Is there a gap in a qubit chain with the move 0111 ↔ 1101?

Each site of an infinite chain has the states |0⟩, |1⟩, and H = Σhᵢ, where hᵢ acts on 4 consecutive sites as P₁ + (1/2)P₂, with orthogonal projectors on
P₁: 2|0111⟩ − |1101⟩
P₂: |0101⟩
Bound Δ, the infimum of the positive spectrum over all finite defects and domain walls between zero-energy states.

All bounds are rounded outwards (lower ones down, upper ones up). The percentage width comes from the printed bounds, as does the percentage after “at least”, which is rounded down.

The moves conserve the count N(1). Up to period 3, the repeating patterns on which no term acts are 0, 1 and 001.

Upper bounds. H maps a finite defect in such patterns only to other shapes and positions of it, and any positive level among these is at least Δ (z is the Bloch phase per step, tried at ±1). A search of hundreds of defects for low levels gave these examples:
- …000 111 000… and …000 1101 000… form a closed class, which stays in place. On it 5H = [[4,−2], [−2,1]]. Here there is 1 zero mode, and the next level is 1.
- …000 100111 000… and …000 101101 000… form a closed class, which stays in place. On it 10H = [[8,−4], [−4,7]]. Here the lowest level is (15 − √65)/20 ≤ 0.3469.
- …111 0 111… only hops, in steps of 2. On it 5H = 5 − 2z − 2z⁻¹. At z = 1 this is 1/5.

On 5 sites, h₁+h₂ splits the strings on which it acts into connected classes:
00101 (and 3 more with this spectrum): 1/2
00111 01101 (and 3 more with this spectrum): [[4,−2], [−2,1]]/5, eigenvalues 0, 1

On 7 sites, h₁+h₂+h₃+h₄ has these classes:
0000101 (and 14 more with this spectrum): 1/2
0000111 0001101 (and 12 more with this spectrum): [[4,−2], [−2,1]]/5, eigenvalues 0, 1
0010101 (and 3 more with this spectrum): 1
0010111 0011101 0110101 (and 3 more with this spectrum): [[13,−4,0], [−4,10,−4], [0,−4,7]]/10, characteristic polynomial (x − 1)(100x² − 200x + 59), eigenvalues (10 − √41)/10, 1, (10 + √41)/10
0011111 0110111 0111101 1100111 1101101: [[4,−2,0,0,0], [−2,5,−2,0,0], [0,−2,5,0,−2], [0,0,0,4,−2], [0,0,−2,−2,2]]/5, characteristic polynomial x(625x⁴ − 2500x³ + 3525x² − 2050x + 404), eigenvalues 0, 0.416, 0.863, 1.14, 1.58
0100111 0101101: [[8,−4], [−4,7]]/10, characteristic polynomial 10x² − 15x + 4, eigenvalues (15 − √65)/20, (15 + √65)/20
0111110 1101110 1111010 (and 2 more with this spectrum): [[4,−2,0], [−2,5,−2], [0,−2,1]]/5, eigenvalues 0, 3/5, 7/5

Lower bounds. Let εₘ be the least nonzero level of m consecutive terms with open ends. Terms more than 3 apart commute, so their products are ≥ 0, and ‖h‖ ≤ 1. Squaring the block and adding its translates, as Knabe did, then gives Δ ≥ (mεₘ − 3²)/(m − 3), which no length below makes positive. More flexibly, a semidefinite program makes Σᵢⱼhᵢhⱼ/(m − |i − j|) − γΣhᵢ/m + Y⊗1 − 1⊗Y ≥ 0 on the block, where Y acts on the excited states of m − 1 terms, within each class of strings that they connect. Over all translates Y cancels and only distant products are missing, so H² ≥ γH and Δ ≥ γ.
m | largest matrix | εₘ ≥ | in the class of | unknowns in Y | γ | seconds
4 | 5 | 0.3468 | 0100111 | 26 | fails (≈ −0.12) | 0.03
5 | 6 | 0.3014 | 01011111 | 78 | fails (≈ −0.12) | 0.04
6 | 9 | 0.2724 | 010011111 | 214 | 0.0205 | 0.6
7 | 14 | 0.2711 | 0101111111 | 572 | 0.0833 | 2
8 | 19 | 0.2417 | 01001111111 | 1496 | 0.0871 | 4
9 | 28 | 0.2366 | 010001111111 | 3853 | 0.108 | 18

What mattered at m = 8. Each version of that inequality is limited by a worst block state (uncertified), whose products at distance 0, 1, … add up to about the best γ, in units of its energy. With Y = 0 it has 8, 12, 5, 22, 25, 4, 12, 12% of its energy on successive terms (averaged over degenerate states), whereas Y forces equal shares.
version | % of its energy in the leading parts of h | products by distance | γ
Y = 0 | P₁: 100 | 1.000, ≈0, −0.346, −0.746, ≈0, 0.004, 0.013, ≈0 | none
no products beyond distance 3 | P₁: 100 | 1.000, ≈0, −0.278, −0.771 | none
full | P₁: 100 | 1.0000, ≈0, −0.3011, −0.6260, ≈0, 0.0041, 0.0098, 0.0003 | 0.0871

So 0.108 ≤ Δ ≤ 1/5, a width of 46% of the upper bound. The level ε₉ exceeds Δ by at least 18%.